A stack of four layers of electrons

Fermions with the Coulomb interaction fill parallel planes, each with density 1/(πr_s²) and a neutralizing background in that plane, with no tunnelling. In Hartree units, we bound the ground-state energy per particle, ε, for d = 20, 30 and 80.

Layer | Height z | Charge | r_s | Flavours | Principal masses
1 | 0 | −1 | 40 | 1 | 1
2 | d | −1 | 30 | 2 | 5, 10
3 | 3d | −1 | 80 | 2 | 1, 5
4 | 4d | −1 | 80 | 2 | 1, 4

Bounds on ε are rounded outwards (lower ones down, upper ones up). Gaps and the trial's gain come from the printed numbers.

A layer with ν flavours has kinetic energy at least t = 1/(ν m r_s²), and its Fermi sea has the exchange energy −8/(3π√ν r_s), with m the masses' geometric mean and exchange reduced by the ellipse. From above, each layer is independently a sea, a polarized sea or a crystal (a polarized determinant of Gaussians on a triangular lattice). Let x be its share of the particles.

Layer | Share x | t | Exchange | Best state | Kinetic | Potential
1 | 36/118 | 0.000625 | −0.0212 | crystal | 0.00205 | −0.02602
2 | 64/118 | 0.0000786 | −0.0199 | crystal | 0.00104 | −0.03577
3 | 9/118 | 0.0000349 | −0.00721 | crystal | 0.000492 | −0.01333
4 | 9/118 | 0.0000391 | −0.00728 | crystal | 0.000512 | −0.01333
So Σxt = 0.00024 and ε ≤ −0.0281.

From below (Onsager, Lieb–Narnhofer), smear each charge of layer i, and its background, over a ball of radius Rᵢ, and let zᵢⱼ be the layers' distances. By Newton's theorem that can only lower repulsion. The smeared energy is positive, once the self-energies 3x/(5R) are added. A sheet's potential is −2πn|z|, so unsmearing the backgrounds costs xᵢ⟨|zᵢⱼ + h − h′| − zᵢⱼ⟩/r_s,j² for each ordered pair of layers, h and h′ being heights in their balls. Within a layer that's 18xR/(35r_s²). For hollow shells 3/5 and 18/35 become 1/2 and 2/3.

d = 20 | 1 | 2 | 3 | 4
R | 30 | 28 | 45 | 56
R/r_s | 0.75 | 0.93 | 0.56 | 0.70
self-energy | 0.00610 | 0.01162 | 0.00102 | 0.00082
own background | 0.00294 | 0.00868 | 0.00028 | 0.00034
The overlap 1–2 (30 + 28 > 20) costs 0.00172, 3–4 (45 + 56 > 20) costs 0.00026, 2–3 (28 + 45 > 40) costs 0.00011 and 2–4 (28 + 56 > 60) costs 0.00002. The remaining overlaps 1–3 and 1–4 together cost less than 0.00001. So ε ≥ 0.00024 − 0.01956 − 0.01224 − 0.00212, which certifies −0.0337.

d = 30 | 1 | 2 | 3 | 4
R | 34 | 30 | 57 | 64
R/r_s | 0.85 | 1.0 | 0.71 | 0.80
self-energy | 0.00538 | 0.01085 | 0.00080 | 0.00072
own background | 0.00333 | 0.00930 | 0.00035 | 0.00039
The overlap 1–2 (34 + 30 > 30) costs 0.00075, 3–4 (57 + 64 > 30) costs 0.00023 and 2–3 (30 + 57 > 60) costs 0.00002. The remaining overlaps 1–3 and 2–4 together cost less than 0.00001. So ε ≥ 0.00024 − 0.01775 − 0.01337 − 0.00101, which certifies −0.0319.

d = 80 | 1 | 2 | 3 | 4
R | 43 | 32 | 77 | 77
R/r_s | 1.1 | 1.1 | 0.96 | 0.96
self-energy | 0.00426 | 0.01017 | 0.00059 | 0.00059
own background | 0.00422 | 0.00992 | 0.00047 | 0.00047
The overlap 3–4 (77 + 77 > 80) costs 0.00004. So ε ≥ 0.00024 − 0.01561 − 0.01508 − 0.00004, which certifies −0.0305.

ε ≥ | d = 20 | d = 30 | d = 80
equal shells | −0.0360 (R = 24) | −0.0341 (R = 26) | −0.0328 (R = 30)
unequal shells | −0.0352 | −0.0333 | −0.0318
unequal balls | −0.0337 | −0.0319 | −0.0305
best gap/0.0283, the trial's gain over Σxt | 20% | 13% | 8.5%